Torsional levels of methyl chloroformate

Let φ be the O–C–O–C dihedral angle of methyl chloroformate (SMILES COC(=O)Cl). In cm⁻¹, on 2π-periodic functions,

H = −(d/dφ)F(d/dφ) + V, F = 1.36 − 0.18 cos φ + 0.26 cos 2φ − 0.04 cos 3φ,
V = 2283 − 485 cos φ − 1558 cos 2φ − 240 cos 3φ.

V was fitted to MP2/def2-TZVP energies along a relaxed scan (rms error 10 cm⁻¹), and F to the inverse reduced moment of inertia; the rounded numbers define H. Let E₀ < E₁ < … be the levels whose states are even in φ. Bound the ground level E₀ and the spacings above it, and find what they prove about the shape of methyl chloroformate. All claims are about this model, not about experiment.

Bounds, including derived ones, the tabulated min U and any figure marked "at least", are rounded outwards (lower ones down, upper ones up). Percentages come from the printed numbers.

Between 0° and 180°, V peaks at 88° (3845.4). The well at 0° has V = 0.000 and V″ = 8877.00, so its harmonic quantum is √(2·1.40000·8877.00) = 157.657 and its harmonic ground level 78.829. The well at 180° has V = 1450.000 and V″ = 3587.00, so its harmonic quantum is √(2·1.84000·3587.00) = 114.892 and its harmonic ground level 1507.446.

For any S(φ), Barta's inequality with exp S gives E₀ ≥ min U, where U = V − (FS′)′ − FS′². A cosine series S makes U a polynomial in cos φ, whose minimum is checked by Sturm's theorem.

S = 55.609 cos φ gives U ≈ 381.198 − 308.368 cos φ + 135.013 cos 2φ − 295.622 cos 3φ + 196.555 cos 4φ − 30.924 cos 5φ, with the minima 77.853 at 0° and 77.871 at 124°.

S = 55.687 cos φ + 0.037 cos 2φ gives a U with the minima 78.1353 at 5° and 78.2236 at 124°.

S = 56.55356 cos φ + 0.463645 cos 2φ − 0.2836234 cos 3φ gives a U with the minima 78.197741 at 0°, 78.197743 at 9° and 78.198571 at 117°.

cosines in S | best min U found | distance to the upper bound 78.198523, relative to the zero-point energy 78.2 | time
1 | 77.85 | 0.45% | 80 ms
2 | 78.135 | 0.081% | 100 ms
3 | 78.19774 | 0.0010% | 200 ms

Excited levels need another argument. Keep cos mφ for m ≤ M. Within the omitted waves H ≥ 1.09m², and only the first 3 of them couple back, so a finite matrix bounds every level from below. That floor passes E₅ only from m ≈ √(1507/1.09) = 37.2. The upper ends are Ritz values, and the results after this table use M = 56. Rows that would repeat the one above are left out.

M | E₀ | E₅ | time
8 | [−403, 137] | [184, 2658] | 8 ms
16 | [−160, 80] | [480, 1736] | 10 ms
24 | [78.142, 78.205] | [792, 1507] | 20 ms
32 | [78.198516, 78.198525] | [1170, 1507] | 30 ms
40 | [78.198522, 78.198523] | [1467, 1507] | 30 ms
48 | [78.198522, 78.198523] | [1506.703505, 1506.703506] | 50 ms

In this table Barta's bound with 3 cosines is passed at M = 32. The lowest harmonic level, 78.829, is too high by at least 0.62.

With E₁ in [387.4037, 387.4038], the spacing E₁ − E₀ is 309.20 to 309.21. The same truncation works in the other sector, where the bounds are subtracted before rounding. Among sin mφ, the lowest level is 155.62 to 155.63 above E₀. E₀ is about 3767.2 below the lowest peak, at 88°.

Which levels belong to the well at 180°? A Ritz vector's residual, over the certified distance to the neighbouring levels, bounds the error in any probability (Davis–Kahan), here by 2×10⁻⁶. The weights from 88° to 180°, with its symmetric images, are:

level | energy | weight
E₀ | [78.198522, 78.198523] | ≤ 0.001
E₁ | [387.4037, 387.4038] | ≤ 0.001
E₂ | [688.3197, 688.3198] | ≤ 0.001
E₃ | [980.7551, 980.7552] | ≤ 0.001
E₄ | [1264.4973, 1264.4974] | ≤ 0.001
E₅ | [1506.703505, 1506.703506] | ≥ 0.999

So E₅ is the first of these levels to lie mostly in that range, and it is below the well's rim, 3845.4. That conformer of methyl chloroformate is 1428.5 to 1428.6 cm⁻¹ above the ground level. Against the well at 0°, the minima alone would say 1450.00, and the harmonic levels 1428.62.

Gaps and ratios use the printed bounds unless stated. Intermediate decimals and uncertified values are each rounded from full precision, but the harmonic levels and the differences between wells use the printed ones.